Li₆¹⁷⁺ as a ladder: a lower bound from the local energy of a combination of Slater functions

An electron moves around these fixed nuclei, with positions (x, y, z) in bohr:
  1: charge 3 at (0.5, 0.25, 0)
  2: charge 3 at (0.5, −0.25, 0)
  3: charge 3 at (0, 0.25, 0)
  4: charge 3 at (0, −0.25, 0)
  5: charge 3 at (−0.5, 0.25, 0)
  6: charge 3 at (−0.5, −0.25, 0)
E is the ground-state energy. In atomic units, without the constant repulsion between the nuclei, H = −∇²/2 + V, where V is the sum over the nuclei of −(charge)/(distance from the nucleus). Write Δ for ∇².
A variational calculation with many Gaussians gives E ≈ −32.62 (computed). The task is to prove a lower bound without a basis set.

Terms that are alike share a coefficient, and are written as sums:
  Σ is over all the nuclei
  Σ_K is over the pairs (1, 2) and (5, 6), 0.50 apart
  Σ_L is over the pairs (1, 3), (2, 4), (5, 3) and (6, 4), 0.50 apart
  Σ_M is over the pair (3, 4), 0.50 apart
  Σ_N is over the pairs (1, 4), (2, 3), (5, 4) and (6, 3), 0.71 apart
  Σ_T is over the triples (1, 2, 3), (2, 1, 4), (5, 6, 3) and (6, 5, 4)
  Σ_U is over the triples (1, 3, 4), (2, 4, 3), (5, 3, 4) and (6, 4, 3)
Inside a sum, a, b and d are the electron's distances from the first, second and third nucleus. So |∇a| = 1 and Δa = 2/a, and c = ∇a·∇b is the cosine of the angle between the directions to the two nuclei. Also r² = x² + y² + z².

For a positive function P, which may have cusps but no kink across a surface, the local energy of φ = P is
  W = Hφ/φ = V − ΔP/(2P).
For any state ψ, integration by parts gives ⟨ψ|H − W|ψ⟩ = ∫|∇ψ − ψ∇φ/φ|²/2 ≥ 0, so E ≥ inf W (Barta's inequality). If P is a linear combination of fixed functions, W ≥ a given bound is one linear constraint on the coefficients for each point, so the best bound comes from linear programs, and needs no integrals. Only a few constraints are active. Adding a multiple of f to P changes W at the rate ((V − W)f − Δf/2)/P. The sum of these rates, weighted by the active constraints' Lagrange multipliers, is the rate at which the best bound starts to change, so it gives the coefficient's sign. The exception is an f that outgrows P far away, as a negative coefficient would then make P negative. Limits are for ε → 0⁺. Where W diverges, the constraint is that its leading coefficient is not negative, and the rates are those of that coefficient. The rates use the printed coefficients. Multipliers and optimized values are only computed. The multipliers add up to 1, apart from those where W diverges, and negligible ones are left out. “Proved” means that P > 0 and W ≥ the bound were verified for all configurations by interval arithmetic on boxes, with 1/r as a coordinate far away, and with each pole bounded through its coefficient. Proved bounds are rounded down, and the gaps and their percentages come from the bounds and E as printed.

Far away, W tends to −k²/2 if P falls off as exp(−kr), so the bound can only approach E if k ≤ √(−2E) ≈ 8.08. Start with equal orbitals on all the nuclei, P = Σ(exp(−6.9a)). At a nucleus, W has a pole with coefficient 6.9/P minus the charge. For one nucleus of each kind:
  nucleus 1: P ≈ 1.073, coefficient 3.431
  nucleus 3: P ≈ 1.110, coefficient 3.216
No pole is negative, and E ≥ −46.3 is proved, which leaves a gap of 14 to the computed E. W is lowest at (0.21, 0, 0), 0.33 from nuclei 3 and 4, which is constraint (1).

Each new term comes from a scan of simple ones, with exponents and constants sized from the variational calculation. Every candidate in turn is added, with all the coefficients roughly optimized, and is set aside if that fails or makes them very large. One of the rest is picked by how close its bound comes to the computed E, with a penalty for a long formula. The other candidates shown are sampled afterwards, favouring those that gain, but leaving out any that beat it or nearly tie. Pairs of the candidates shown are tried too, though some may be skipped. A pair is kept only if it looks clearly better than those tried that include the term picked and have no tiny coefficient. The search also tries dropping a term that it added earlier. These tries are reported only when they are adopted.

Round 1. About 120 candidates are tried for a term βf, including these:
  f = Σ_U((a + b + d) exp(−2.3a − 2.3b − 2.3d)). It outgrows P far away, so β ≥ 0.
  f = Σ_L((a² − b²) exp(−10a)), Δf = Σ_L((−60a + 20b²/a + 100a² − 100b² + 40bc) exp(−10a)).
  f = Σ_N(b exp(−6.9a)), Δf = Σ_N((2/b − 13.8b/a + 47.61b − 13.8c) exp(−6.9a)). It outgrows P far away, so β ≥ 0.
  f = Σ_N(exp(−5.52a − 1.38b)), Δf = Σ_N((−11.04/a − 2.76/b + 1.9044(17 + 8c)) exp(−5.52a − 1.38b)).
  f = Σ_L(a exp(−6.9b)), Δf = Σ_L((2/a − 13.8a/b + 47.61a − 13.8c) exp(−6.9b)). It outgrows P far away, so β ≥ 0.
With all the coefficients optimized again:
  f | rate at (1) | best β | bound
  Σ_U((a + b + d) exp(−2.3a − 2.3b − 2.3d)) | 12 | 5.2 | −36.5
  Σ_L((a² − b²) exp(−10a)) | 0.80 | 2.0 | −45.2
  Σ_N(b exp(−6.9a)) | −4.2 | no gain (meaning under about 1% of what is left to gain)
  Σ_N(exp(−5.52a − 1.38b)) | 5.9 | 6.8 | −43.4
  Σ_L(a exp(−6.9b)) | 2.2 | 1.8 | −45.3
Keep Σ_U((a + b + d) exp(−2.3a − 2.3b − 2.3d)), so that P = Σ(exp(−6.9a)) + β Σ_U((a + b + d) exp(−2.3a − 2.3b − 2.3d)).
With β = 5, E ≥ −36.6 is proved, which leaves a gap of 4.0.
At the optimum, the active constraint is:
  (1) (0.38, 0.13, 0), 0.17 from nucleus 1: multiplier 1

Round 2. About 120 candidates are tried for a term γf, including these:
  f = Σ_N(exp(−5a − 5b)), Δf = Σ_N((−10/a − 10/b + 50 + 50c) exp(−5a − 5b)).
  f = Σ_M(exp(−6.9b)/(1 + a) + exp(−6.9a)/(1 + b)), Δf = Σ_M((−13.8/(a(1 + b)) + 47.61/(1 + b) − 2/(b(1 + b)²) + 13.8c/(1 + b)² + 2/(1 + b)³) exp(−6.9a) + (−13.8/(b(1 + a)) + 47.61/(1 + a) − 2/(a(1 + a)²) + 13.8c/(1 + a)² + 2/(1 + a)³) exp(−6.9b)).
  f = Σ_M(b exp(−6.9a) + a exp(−6.9b)), Δf = Σ_M((2/b − 13.8b/a + 47.61b − 13.8c) exp(−6.9a) + (2/a − 13.8a/b + 47.61a − 13.8c) exp(−6.9b)).
  f = Σ_N(exp(−3.45a − 3.45b)), Δf = Σ_N((−6.9/a − 6.9/b + 23.805(1 + c)) exp(−3.45a − 3.45b)).
With all the coefficients optimized again:
  f | rate at (1) | best γ | bound
  Σ_N(exp(−5a − 5b)) | 0.64 | 7.4 | −35.0
  Σ_M(exp(−6.9b)/(1 + a) + exp(−6.9a)/(1 + b)) | −0.70 | −0.082 | −36.5
  Σ_M(b exp(−6.9a) + a exp(−6.9b)) | −0.40 | −0.24 | −36.5
  Σ_N(exp(−3.45a − 3.45b)) | 1.1 | 3.3 | −34.9
Keep Σ_N(exp(−3.45a − 3.45b)), so that P = Σ(exp(−6.9a)) + β Σ_U((a + b + d) exp(−2.3a − 2.3b − 2.3d)) + γ Σ_N(exp(−3.45a − 3.45b)).
With γ = 3 and β = 3.8, E ≥ −35 is proved, which leaves a gap of 2.4.
At the optimum, the active constraints are:
  (1) (0.16, 0.27, 0), 0.16 from nucleus 3: multiplier 0.95
  (2) (0, 0.14, 0), 0.11 from nucleus 3: multiplier 0.05

Round 3. So far k = 6.9. Try other values in P = Σ(exp(−ka)) + β Σ_U((a + b + d) exp(−ka/3 − kb/3 − kd/3)) + γ Σ_N(exp(−0.5ka − 0.5kb)), with k/3 rounded up to two digits, optimizing the coefficients for each:
  k = 5.8: −35.53
  k = 6.4: −35.17
  k = 6.9: −34.90
  k = 7: −34.69
  k = 7.5: −34.87
  k = 8: −36.12
Keep k = 7, so that P = Σ(exp(−7a)) + β Σ_U((a + b + d) exp(−2.4a − 2.4b − 2.4d)) + γ Σ_N(exp(−3.5a − 3.5b)).
With γ = 3 and β = 5, E ≥ −34.8 is proved, which leaves a gap of 2.2.
At the optimum, the active constraints are:
  (1) (0.14, 0.28, 0), 0.14 from nucleus 3: multiplier 0.64
  (2) (0.28, 0.27, 0), 0.22 from nucleus 1: multiplier 0.36

Round 4. About 120 candidates are tried for a term δf, including these:
  f = Σ_L((a − b) exp(−7a)), Δf = Σ_L((2/a − 2/b − 28 + 14b/a + 49a − 49b + 14c) exp(−7a)).
  f = Σ_L(exp(−7a)/(0.3 + b)), Δf = Σ_L((−14/(a(0.3 + b)) + 49/(0.3 + b) − 2/(b(0.3 + b)²) + 14c/(0.3 + b)² + 2/(0.3 + b)³) exp(−7a)).
  f = Σ_K(exp(−5.6a − 1.4b) + exp(−1.4a − 5.6b)), Δf = Σ_K((−11.2/a − 2.8/b + 1.96(17 + 8c)) exp(−5.6a − 1.4b) + (−2.8/a − 11.2/b + 1.96(17 + 8c)) exp(−1.4a − 5.6b)).
  f = Σ_M(exp(−3.5a − 3.5b)/(a + b)), Δf = Σ_M((−7/(a(a + b)) − 7/(b(a + b)) + 24.5(1 + c)/(a + b) − 2/(a(a + b)²) − 2/(b(a + b)²) + 14(1 + c)/(a + b)² + 4(1 + c)/(a + b)³) exp(−3.5a − 3.5b)).
With all the coefficients optimized again:
  f | rates at (1), (2) | weighted sum | best δ | bound
  Σ_L((a − b) exp(−7a)) | 0.48, 1.6 | 0.88 | 0.79 | −34.25
  Σ_L(exp(−7a)/(0.3 + b)) | 0.014, 2.8 | 1.0 | 0.060 | −34.66
  Σ_K(exp(−5.6a − 1.4b) + exp(−1.4a − 5.6b)) | −0.76, −0.23 | −0.57 | −0.077 | −34.65
  Σ_M(exp(−3.5a − 3.5b)/(a + b)) | −0.49, −0.57 | −0.52 | no gain
Keep Σ_L((a − b) exp(−7a)), so that P = Σ(exp(−7a)) + β Σ_U((a + b + d) exp(−2.4a − 2.4b − 2.4d)) + γ Σ_N(exp(−3.5a − 3.5b)) + δ Σ_L((a − b) exp(−7a)).
With δ = 0.8, γ = 3.4 and β = 3.8, E ≥ −34.26 is proved, which leaves a gap of 1.6.
At the optimum, the active constraints are:
  (1) (0, 0.1, 0), 0.15 from nucleus 3: multiplier 0.54
  (2) (0.15, 0.32, 0), 0.17 from nucleus 3: multiplier 0.42
  (3) (0.61, 0.17, 0), 0.14 from nucleus 1: multiplier 0.04

Round 5. About 120 candidates are tried for a term ηf, including these:
  f = Σ_M((a + b) exp(−3.5a − 3.5b)), Δf = Σ_M((2/a − 7(a + b)/a + 2/b − 7(a + b)/b − 14(1 + c) + 24.5(1 + c)(a + b)) exp(−3.5a − 3.5b)). It outgrows P far away, so η ≥ 0.
  f = x² exp(−7√(0.1 + r²))/(0.1 + r²), Δf = (2/(0.1 + r²) − 49x²/((0.1 + r²)√(0.1 + r²)) − 14x²/(0.1 + r²)² + 49r²x²/(0.1 + r²)² + 35r²x²/((0.1 + r²)²√(0.1 + r²)) + 8r²x²/(0.1 + r²)³) exp(−7√(0.1 + r²)).
  f = Σ_T(exp(−2.4a − 2.4b − 2.4d)).
  f = y² exp(−10√(0.1 + r²)), Δf = (2 + 100r²y²/(0.1 + r²) + 10r²y²/((0.1 + r²)√(0.1 + r²)) − 70y²/√(0.1 + r²)) exp(−10√(0.1 + r²)).
  f = Σ_L(exp(−1.4a − 5.6b)), Δf = Σ_L((−2.8/a − 11.2/b + 1.96(17 + 8c)) exp(−1.4a − 5.6b)).
With all the coefficients optimized again:
  f | rates at (1), (2), (3) | weighted sum | best η | bound
  Σ_M((a + b) exp(−3.5a − 3.5b)) | −0.045, 0.065, −0.18 | −0.0042 | no gain
  x² exp(−7√(0.1 + r²))/(0.1 + r²) | −0.34, −0.034, −0.054 | −0.20 | −2.6 | −34.16
  Σ_T(exp(−2.4a − 2.4b − 2.4d)) | −0.37, −0.098, 0.60 | −0.22 | no gain
  y² exp(−10√(0.1 + r²)) | −0.0022, 0.011, −0.0011 | 0.0034 | 23 | −34.21
  Σ_L(exp(−1.4a − 5.6b)) | 0.021, 2.4, −0.88 | 0.98 | 0.85 | −33.93
Keep Σ_L(exp(−1.4a − 5.6b)), so that P = Σ(exp(−7a)) + β Σ_U((a + b + d) exp(−2.4a − 2.4b − 2.4d)) + γ Σ_N(exp(−3.5a − 3.5b)) + δ Σ_L((a − b) exp(−7a)) + η Σ_L(exp(−1.4a − 5.6b)).
With η = 0.9, δ = 0.35, γ = 8 and β = 5.3, E ≥ −33.96 is proved, which leaves a gap of 1.3.
At the optimum, the active constraints are:
  (1) (0.63, 0.08, 0), 0.21 from nucleus 1: multiplier 0.55
  (2) (0.29, 0.35, 0), 0.23 from nucleus 1: multiplier 0.23
  (3) (0.18, 0.38, 0), 0.22 from nucleus 3: multiplier 0.22

Round 6. About 120 candidates are tried for a term ζf, including these:
  f = z² exp(−7√(0.3 + r²))/(0.3 + r²), Δf = (2/(0.3 + r²) − 49z²/((0.3 + r²)√(0.3 + r²)) − 14z²/(0.3 + r²)² + 49r²z²/(0.3 + r²)² + 35r²z²/((0.3 + r²)²√(0.3 + r²)) + 8r²z²/(0.3 + r²)³) exp(−7√(0.3 + r²)).
  f = Σ_N(exp(−1.4a − 5.6b)), Δf = Σ_N((−2.8/a − 11.2/b + 1.96(17 + 8c)) exp(−1.4a − 5.6b)).
  f = Σ_M(exp(−5a − 5b)), Δf = Σ_M((−10/a − 10/b + 50 + 50c) exp(−5a − 5b)).
  f = Σ_M((a² − b²) exp(−20a) + (b² − a²) exp(−20b)), Δf = Σ_M((−120a + 40b²/a + 400a² − 400b² + 80bc) exp(−20a) + (40a²/b − 120b − 400a² + 80ac + 400b²) exp(−20b)).
  f = Σ_N(exp(−3.5a − 3.5b)/(a + b)), Δf = Σ_N((−7/(a(a + b)) − 7/(b(a + b)) + 24.5(1 + c)/(a + b) − 2/(a(a + b)²) − 2/(b(a + b)²) + 14(1 + c)/(a + b)² + 4(1 + c)/(a + b)³) exp(−3.5a − 3.5b)).
  f = Σ_M(exp(−7b)/(1 + a) + exp(−7a)/(1 + b)), Δf = Σ_M((−14/(a(1 + b)) + 49/(1 + b) − 2/(b(1 + b)²) + 14c/(1 + b)² + 2/(1 + b)³) exp(−7a) + (−14/(b(1 + a)) + 49/(1 + a) − 2/(a(1 + a)²) + 14c/(1 + a)² + 2/(1 + a)³) exp(−7b)).
  f = Σ_L(exp(−5.6a − 1.4b)), Δf = Σ_L((−11.2/a − 2.8/b + 1.96(17 + 8c)) exp(−5.6a − 1.4b)).
With all the coefficients optimized again:
  f | rates at (1), (2), (3) | weighted sum | best ζ | bound
  z² exp(−7√(0.3 + r²))/(0.3 + r²) | −0.0031, −0.0066, −0.0075 | −0.0049 | −35 | −33.78
  Σ_N(exp(−1.4a − 5.6b)) | −0.27, −0.35, 0.0090 | −0.23 | −0.16 | −33.92
  Σ_M(exp(−5a − 5b)) | −0.026, −0.089, −0.11 | −0.059 | no gain
  Σ_M((a² − b²) exp(−20a) + (b² − a²) exp(−20b)) | 0.000029, 0.045, 0.17 | 0.048 | 0.53 | −33.91
  Σ_N(exp(−3.5a − 3.5b)/(a + b)) | −0.20, −0.23, −0.37 | −0.24 | −0.40 | −33.89
  Σ_M(exp(−7b)/(1 + a) + exp(−7a)/(1 + b)) | −0.15, −0.38, −0.099 | −0.19 | no gain
  Σ_L(exp(−5.6a − 1.4b)) | −0.034, 0.94, 0.080 | 0.22 | no gain
Keep z² exp(−7√(0.3 + r²))/(0.3 + r²), so that P = Σ(exp(−7a)) + β Σ_U((a + b + d) exp(−2.4a − 2.4b − 2.4d)) + γ Σ_N(exp(−3.5a − 3.5b)) + δ Σ_L((a − b) exp(−7a)) + η Σ_L(exp(−1.4a − 5.6b)) + ζz² exp(−7√(0.3 + r²))/(0.3 + r²).
With ζ = −35, η = 0.8, δ = 0.3, γ = 8 and β = 5.6, E ≥ −33.8 is proved, which leaves a gap of 1.2.
At the optimum, the active constraints are:
  (1) (0.63, 0.05, 0), 0.24 from nucleus 1: multiplier 0.63
  (2) (0, 0.42, 0), 0.17 from nucleus 3: multiplier 0.19
  (3) (0.33, 0.34, 0), 0.19 from nucleus 1: multiplier 0.11
  (4) (0, 0, 0.39), 0.46 from nuclei 3 and 4: multiplier 0.07

Round 7. About 120 candidates are tried for a term κf, including these:
  f = Σ_K(exp(−7b)/(0.3 + a) + exp(−7a)/(0.3 + b)), Δf = Σ_K((−14/(a(0.3 + b)) + 49/(0.3 + b) − 2/(b(0.3 + b)²) + 14c/(0.3 + b)² + 2/(0.3 + b)³) exp(−7a) + (−14/(b(0.3 + a)) + 49/(0.3 + a) − 2/(a(0.3 + a)²) + 14c/(0.3 + a)² + 2/(0.3 + a)³) exp(−7b)).
  f = Σ_N(exp(−5.6a − 1.4b)), Δf = Σ_N((−11.2/a − 2.8/b + 1.96(17 + 8c)) exp(−5.6a − 1.4b)).
  f = Σ_M(b exp(−7a) + a exp(−7b)), Δf = Σ_M((2/b − 14b/a + 49b − 14c) exp(−7a) + (2/a − 14a/b + 49a − 14c) exp(−7b)). It outgrows P far away, so κ ≥ 0.
  f = Σ_N(exp(−1.4a − 5.6b)).
With all the coefficients optimized again:
  f | rates at (1), (2), (3), (4) | weighted sum | best κ | bound
  Σ_K(exp(−7b)/(0.3 + a) + exp(−7a)/(0.3 + b)) | 3.5, −0.52, −0.25, −0.38 | 2.1 | 0.18 | −33.50
  Σ_N(exp(−5.6a − 1.4b)) | 0.41, −0.33, 0.38, −0.14 | 0.23 | 1.3 | −33.59
  Σ_M(b exp(−7a) + a exp(−7b)) | −0.097, 1.6, −0.19, −0.11 | 0.21 | 0.43 | −33.74
  Σ_N(exp(−1.4a − 5.6b)) | −0.25, 0.35, −0.48, −0.12 | −0.15 | −0.82 | −33.71
Keep Σ_K(exp(−7b)/(0.3 + a) + exp(−7a)/(0.3 + b)), so that P = Σ(exp(−7a)) + β Σ_U((a + b + d) exp(−2.4a − 2.4b − 2.4d)) + γ Σ_N(exp(−3.5a − 3.5b)) + δ Σ_L((a − b) exp(−7a)) + η Σ_L(exp(−1.4a − 5.6b)) + ζz² exp(−7√(0.3 + r²))/(0.3 + r²) + κ Σ_K(exp(−7b)/(0.3 + a) + exp(−7a)/(0.3 + b)).
With κ = 0.2, ζ = −38, η = 0.92, δ = 0.58, γ = 7.1 and β = 7, E ≥ −33.53 is proved, which leaves a gap of 0.91.
At the optimum, the active constraints are:
  (1) (0, 0.1, 0), 0.15 from nucleus 3: multiplier 0.48
  (2) (0.32, 0.32, 0), 0.19 from nucleus 1: multiplier 0.2
  (3) (0.66, 0.16, 0), 0.18 from nucleus 1: multiplier 0.11
  (4) (0, 0, 0.37), 0.45 from nuclei 3 and 4: multiplier 0.11
  (5) (0, 0.36, 0.12), 0.16 from nucleus 3: multiplier 0.1

Round 8. About 120 candidates are tried for a term νf, including these:
  f = Σ_N(exp(−3.5a − 7b)), Δf = Σ_N((−7/a − 14/b + 61.25 + 49c) exp(−3.5a − 7b)).
  f = Σ_M(ab exp(−10a − 10b)), Δf = Σ_M((2a/b + 2b/a − 20a(2 + c) − 20b(2 + c) + 2c + 200ab(1 + c)) exp(−10a − 10b)).
  f = Σ_M((a − b)² exp(−3.5a − 3.5b)), Δf = Σ_M((4(a − b)/a − 7(a − b)²/a − 4(a − b)/b − 7(a − b)²/b + 4(1 − c) + 24.5(1 + c)(a − b)²) exp(−3.5a − 3.5b)).
  f = Σ_N(b² exp(−7a)), Δf = Σ_N((6 − 14b²/a + 49b² − 28bc) exp(−7a)). It outgrows P far away, so ν ≥ 0.
  f = Σ_L((b − a) exp(−7b)), Δf = Σ_L((−2/a + 2/b − 28 + 14a/b − 49a + 49b + 14c) exp(−7b)).
With all the coefficients optimized again:
  f | rates at (1), (2), (3), (4), (5) | weighted sum | best ν | bound
  Σ_N(exp(−3.5a − 7b)) | 0.25, −0.11, −0.074, −0.13, −0.14 | 0.062 | 0.41 | −33.49
  Σ_M(ab exp(−10a − 10b)) | 0.0032, −0.00033, −0.000025, −0.00062, −0.00028 | 0.0014 | 130 | −33.40
  Σ_M((a − b)² exp(−3.5a − 3.5b)) | −0.062, −0.013, −0.0031, −0.032, 0.069 | −0.029 | −11 | −33.34
  Σ_N(b² exp(−7a)) | −0.11, −0.31, 1.7, −0.081, −0.16 | 0.047 | no gain
  Σ_L((b − a) exp(−7b)) | −0.019, 0.76, 0.046, 0.31, −0.63 | 0.12 | no gain
Keep Σ_M((a − b)² exp(−3.5a − 3.5b)), so that P = Σ(exp(−7a)) + β Σ_U((a + b + d) exp(−2.4a − 2.4b − 2.4d)) + γ Σ_N(exp(−3.5a − 3.5b)) + δ Σ_L((a − b) exp(−7a)) + η Σ_L(exp(−1.4a − 5.6b)) + ζz² exp(−7√(0.3 + r²))/(0.3 + r²) + κ Σ_K(exp(−7b)/(0.3 + a) + exp(−7a)/(0.3 + b)) + ν Σ_M((a − b)² exp(−3.5a − 3.5b)).
With ν = −10, κ = 0.5, ζ = −34, η = 2, δ = 0.8, γ = 5.2 and β = 7.1, E ≥ −33.37 is proved, which leaves a gap of 0.75.

In all, P = Σ(exp(−7a)) + 7.1 Σ_U((a + b + d) exp(−2.4a − 2.4b − 2.4d)) + 5.2 Σ_N(exp(−3.5a − 3.5b)) + 0.8 Σ_L((a − b) exp(−7a)) + 2 Σ_L(exp(−1.4a − 5.6b)) − 34z² exp(−7√(0.3 + r²))/(0.3 + r²) + 0.5 Σ_K(exp(−7b)/(0.3 + a) + exp(−7a)/(0.3 + b)) − 10 Σ_M((a − b)² exp(−3.5a − 3.5b))
gives E ≥ −33.37. The gap is 2.3% of the binding energy, −E.